The best shape of cluster for the extended Hubbard model on the diamond-decorated square lattice at n = 1

Spin-½ electrons move on an infinite two-dimensional lattice with sites A, B, C, D and E in each cell. Each cell's bonds, with the far end's cell offset in brackets, are A–B, A–C, A–D, A–E, B–A(1,0), C–A(1,0), D–A(0,1), E–A(0,1). Coordination numbers are 8 for A, and 2 for B, C, D and E.

  H = Σ_bonds [−t T_ij + V q_i q_j] + Σ_sites (U/2) q_i²,

with T_ij = Σ_σ (c†_iσ c_jσ + h.c.) and q_i = n_i − 1. Here t = 1, V = −0.5 and U = 4. There is n = 1 electron per site, and e is the ground-state energy per site.

Which of these clusters of five sites gives the highest lower bound on e? Sites are named by position, so B10 is site B of cell (1,0).
  (a) A00 B00 D00 A01 A10
  (b) A00 B00 D00 A01 B01
  (c) A00 B00 C00 D00 A01
  (d) A00 B00 C00 D00 E00
  (e) A00 B00 C00 D00 A10

Bounds are rounded outwards (lower ones down, upper ones up), and a tiny safety margin can shift even round values. Gaps come from the printed numbers.

Averaging a ground state over the lattice's symmetries keeps its energy and gives equivalent terms equal means. The equivalent sites are B ~ C ~ D ~ E. So if a cluster operator h has the same total coefficient, for each type of term, as one cell of H, then 5e = ⟨h⟩, which is at least the lowest level λ of h over all sectors of particle number and Sᶻ. Particle–hole symmetry makes a chemical potential unnecessary. A cluster's means refer to the lowest state of h, or to a mixture if there are several. A cell has eight bonds, so with the sites numbered as listed, equal weights are:
cluster | bonds | shape | weight of a bond | of a site (A, B)
(a) | 12 13 25 34 | path | 2 | 1/3, 2
(b) | 12 13 34 45 | path | 2 | 1/2, 4/3
(c) | 12 13 14 45 | tree | 2 | 1/2, 4/3
(d) | 12 13 14 15 | star | 2 | 1, 1
(e) | 12 13 14 25 35 | 4-ring, one dangling site | 8/5 | 1/2, 4/3

Upper bounds come from trial states. Uncorrelated sites, filled at random so as to minimize just the on-site terms, have energy 0. A Hartree–Fock state (local spins up to 0.44, a net spin of 0.30 per site) gives e ≤ −0.5797. Separate strips holding 7/8 of the bonds, in matrix-product states of bond dimension 50, give e ≤ −0.5380. A gap is the distance from a lower bound to −0.5797, relative to the energy 0.5797 gained over the uncorrelated sites.

N lists the particle numbers in one optimal mixture, with uncertified probabilities.
cluster | equal weights | optimized weights | gap | N | seconds
(a) | −1.2811 | −1.2285 | 112% | 4 (0.026), 5 (0.949), 6 (0.025) | 0.2
(b) | −1.3343 | −1.2451 | 115% | 5 | 0.1
(c) | −1.2878 | −1.1141 | 92% | 4 (0.065), 5 (0.870), 6 (0.065) | 0.2
(d) | −1.0474 | −1.0474 | 81% | 5 | <0.1
(e) | −1.0431 | −0.9458 | 63% | 4 (0.01), 5 (0.98), 6 (0.01) | 0.2

Cluster (e) is best either way. Here a cluster with more bonds always gives the better optimized bound. Reweighting helps (c) most, by 0.1737.

The weights of (b) round to
  h = −2.83(T_12 + T_45)/2 − 5.17(T_13 + T_34)/2 + 2(q_1² + q_4²)/2 + 1.03(q_2² + q_5²)/2 + 6.97 q_3² − 4.06(q_1 q_2 + q_4 q_5)/2 + 0.06(q_1 q_3 + q_3 q_4)/2.
With 0, 1, 2, … electrons the lowest levels are about 6.00, −2.47, −5.03, −5.46, −6.13, −6.225, −6.13, −5.46, −5.03, −2.47, 6.00. The proved minimum gives e ≥ −6.2253/5 ≥ −1.2451.

For (e), h is the sum over rows of the coefficient times the average of the operators.
operators | equal share | mean at equal shares (uncertified) | optimized coefficient, rounded
T_ij, total −8:
  T_12, T_13 | 2/5 | 0.69 | −3.96
  T_14 | 1/5 | 1.40 | −0.3
  T_25, T_35 | 2/5 | 1.05 | −3.74
q_i² on A, total 2:
  q_1² | 1/2 | 0.31 | 1.51
  q_5² | 1/2 | 0.29 | 0.49
q_i² on B, C, D and E, total 8:
  q_2², q_3² | 2/3 | 0.20 | 8.05
  q_4² | 1/3 | 0.20 | −0.05
q_i q_j, total −4:
  q_1 q_2, q_1 q_3 | 2/5 | −0.05 | −1.29
  q_1 q_4 | 1/5 | −0.16 | −0.04
  q_2 q_5, q_3 q_5 | 2/5 | −0.11 | −2.67
The levels are about 6.00, 1.23, −2.97, −4.10, −4.730, −4.729, −4.730, −4.10, −2.97, 1.23, 6.00. The proved minimum gives e ≥ −4.7303/5 ≥ −0.9461. A separate certificate, not shown, has less rounded coefficients, and its own minimum over all particle numbers gives −0.9458. Equal weights let ⟨T_14⟩ exceed ⟨T_12⟩ by 0.71, and the optimum brings both to about 0.88.

The gap 0.3661 of (e) splits among the terms of H by the difference of their uncertified means:
term | coefficient per site | mean in the bound | in the best trial state | part of the gap
T_ij | −1.6 | 0.8812 | 0.5941 | 0.459
q_i² on A | 0.4 | 0.2587 | 0.3731 | 0.046
q_i² on B, C, D and E | 1.6 | 0.1870 | 0.1164 | −0.113
q_i q_j | −0.8 | −0.0769 | −0.0441 | −0.026

Two shapes can share H, each adding its own λ. Pairing (e) with (d) gives −0.9430, and pairing it with (a), (b) or (c) gains nothing at this precision.

Result: −0.9430 ≤ e ≤ −0.5797, a gap of 63%. The lower bound comes from pairing (e) with (d), by a separate certificate that is not shown.

With U and V set to zero, the optimized bounds become (a) −2.1334, (b) −2.1334, (c) −1.8476, (d) −1.6001 and (e) −1.6001, so now (d) and (e) tie for best.